How many s, p, d and f electrons does Ac⁶²⁺ have?

Ac⁶²⁺ (cobalt-like actinium) has 27 electrons and a fixed nucleus, with H = Σᵢ(−½∇ᵢ² − 89/rᵢ) + W (continuum, nonrelativistic, atomic units), where W sums 1/rᵢⱼ over 351 pairs. Let n count the electrons with orbital angular momentum l. Bound ⟨n⟩ in an exact ground state, of energy E.

Bounds are rounded outwards (lower ones down, upper ones up). The gap and percentages come from the printed numbers.

The Hartree–Fock determinant [Ar] 3d⁹ ²D gives E ≤ −20340. So for any number t, a lower bound L on H + tn gives, in the ground state, t⟨n⟩ ≥ L − E ≥ L + 20340. Smearing the 27 electrons to Gaussians of width s lowers their repulsion, and their difference from a screening charge (charges q shaped like exp(−r²/a²)) has a positive Coulomb energy. Dropping that square gives Onsager's inequality W ≥ Σᵢu(rᵢ) − D, with u(r) = maxₛ[Σq erf(r/√(a² + s²))/r − 1/(√(2π)s)] and D = ΣΣqq′/√(π(a² + a′²)). That leaves independent electrons, whose lowest levels we add up. At t = 0, (q, a) = (1.6, 0.016), (5.1, 0.044), (9.3, 0.1), (11, 0.16) gives D ≤ 2915.51 (the unrounded sum of self-energies near 63.8, 236, 345, 302 and cross terms near 197, 166, 124, 490, 381, 612). At a few radii, with one term for each Gaussian and the smeared electron's self-energy last, adding the terms as rounded:

r | best s | u(r) | screened charge 89 − ru
0.01 | 0.012 | 83 + 124 + 104 + 77 − 33 = 355 | 85.5
0.02 | 0.014 | 65 + 117 + 103 + 77 − 28 = 334 | 82.3
0.05 | 0.023 | 31.6 + 86.3 + 94.7 + 74.4 − 17.3 = 269.7 | 75.5
0.1 | 0.038 | 16.0 + 50.2 + 75.7 + 67.1 − 10.5 = 198.5 | 69.2
0.2 | 0.072 | 8.0 + 25.5 + 45.5 + 49.1 − 5.5 = 122.6 | 64.5
0.5 | 0.22 | 3.20 + 10.18 + 18.54 + 21.79 − 1.81 = 51.90 | 63.1

Lower bounds on the filled levels of −½∇² − 89/r + u are 1s² −3620.84, 2s² −746.11, 2p⁶ −728.51, 3s² −283.69, 3p⁶ −275.43, 3d⁹ −260.19, so E ≥ −17666.63 − 2915.51 ≥ −20583. That gap, 243 or 1.2% of the upper bound's size, gets divided by t, so t can't be small, while a large t distorts the atom.

The term tn shifts every level of one l by t, so t > 0 bounds the count from below and t < 0 from above. Each time the screening is refitted and the levels are refilled. An l that the determinant leaves empty is only lowered. The table has the best t of a round series, and, if that gives information, a smaller and a larger one.

l | t | L | count
s | 200 | −19619 | ≥ 3.6
s | 500 | −18419 | ≥ 3.8
s | 1000 | −17201 | ≥ 3.1
s | −70 | −21003 | ≤ 9.5
s | −150 | −21554 | ≤ 8.1
s | −300 | −23382 | ≤ 10.2
p | 70 | −19797 | ≥ 7.7
p | 150 | −18987 | ≥ 9.0
p | 300 | −18087 | ≥ 7.5
p | −50 | −21183 | ≤ 16.9
p | −100 | −21783 | ≤ 14.5
p | −200 | −23489 | ≤ 15.8
d | 50 | −20133 | ≥ 4.1
d | 100 | −19683 | ≥ 6.5
d | 200 | −19463 | ≥ 4.3
d | −70 | −21267 | ≤ 13.3
d | −150 | −22117 | ≤ 11.9
d | −300 | −24665 | ≤ 14.5
f | −50 | −20583 | ≤ 4.9
f | −100 | −20583 | ≤ 2.5
f | −200 | −21382 | ≤ 5.3

With the s levels lowered by 150, (q, a) = (1.6, 0.016), (5.9, 0.046), (14.5, 0.12), (5, 0.25) gives D ≤ 2752.69 and, per electron, the lower bounds 1s² −3780.06, 2s² −903.81, 2p⁶ −736.55, 3s² −437.99, 4s² −299.45, 3p⁶ −280.03, 3d⁷ −265.56, so H + tn ≥ −18801.02 − 2752.69 ≥ −21554. Compared with t = 0, the filling has 2 more in 4s, with 2 fewer in 3d. Hence the s count is ≤ (−21554 + 20340)/(−150) ≤ 8.1.

With the d levels raised by 100, (q, a) = (1.7, 0.016), (5.4, 0.046), (8.6, 0.1), (11.3, 0.16) gives D ≤ 2919.61 and, per electron, the lower bounds 1s² −3619.58, 2s² −745.86, 2p⁶ −728.19, 3s² −283.73, 3p⁶ −275.48, 3d⁹ −160.25, so H + tn ≥ −16762.61 − 2919.61 ≥ −19683. The filling is that of t = 0. Hence the d count is ≥ (−19683 + 20340)/100 ≥ 6.5.

With the f levels lowered by 100, (q, a) = (1.6, 0.016), (5, 0.043), (9.5, 0.1), (10.9, 0.16) gives D ≤ 2923.40 and, per electron, the lower bounds 1s² −3619.43, 2s² −745.79, 2p⁶ −728.07, 3s² −283.59, 3p⁶ −275.31, 3d⁹ −260.10, so H + tn ≥ −17658.80 − 2923.40 ≥ −20583. The filling is that of t = 0. Hence the f count is ≤ (−20583 + 20340)/(−100) ≤ 2.5.

Taking the best rows, and that each count lies between 0 and 27:

l | determinant | certified
s | 2 + 2 + 2 | 3.8 to 8.1
p | 6 + 6 | 9.0 to 14.5
d | 9 | 6.5 to 11.9
f | 0 | 0.0 to 2.5

The lower bounds account for 19.3 of the 27 electrons, or 71%. The table shows a positive mean count for s, p and d, and leaves that open for f.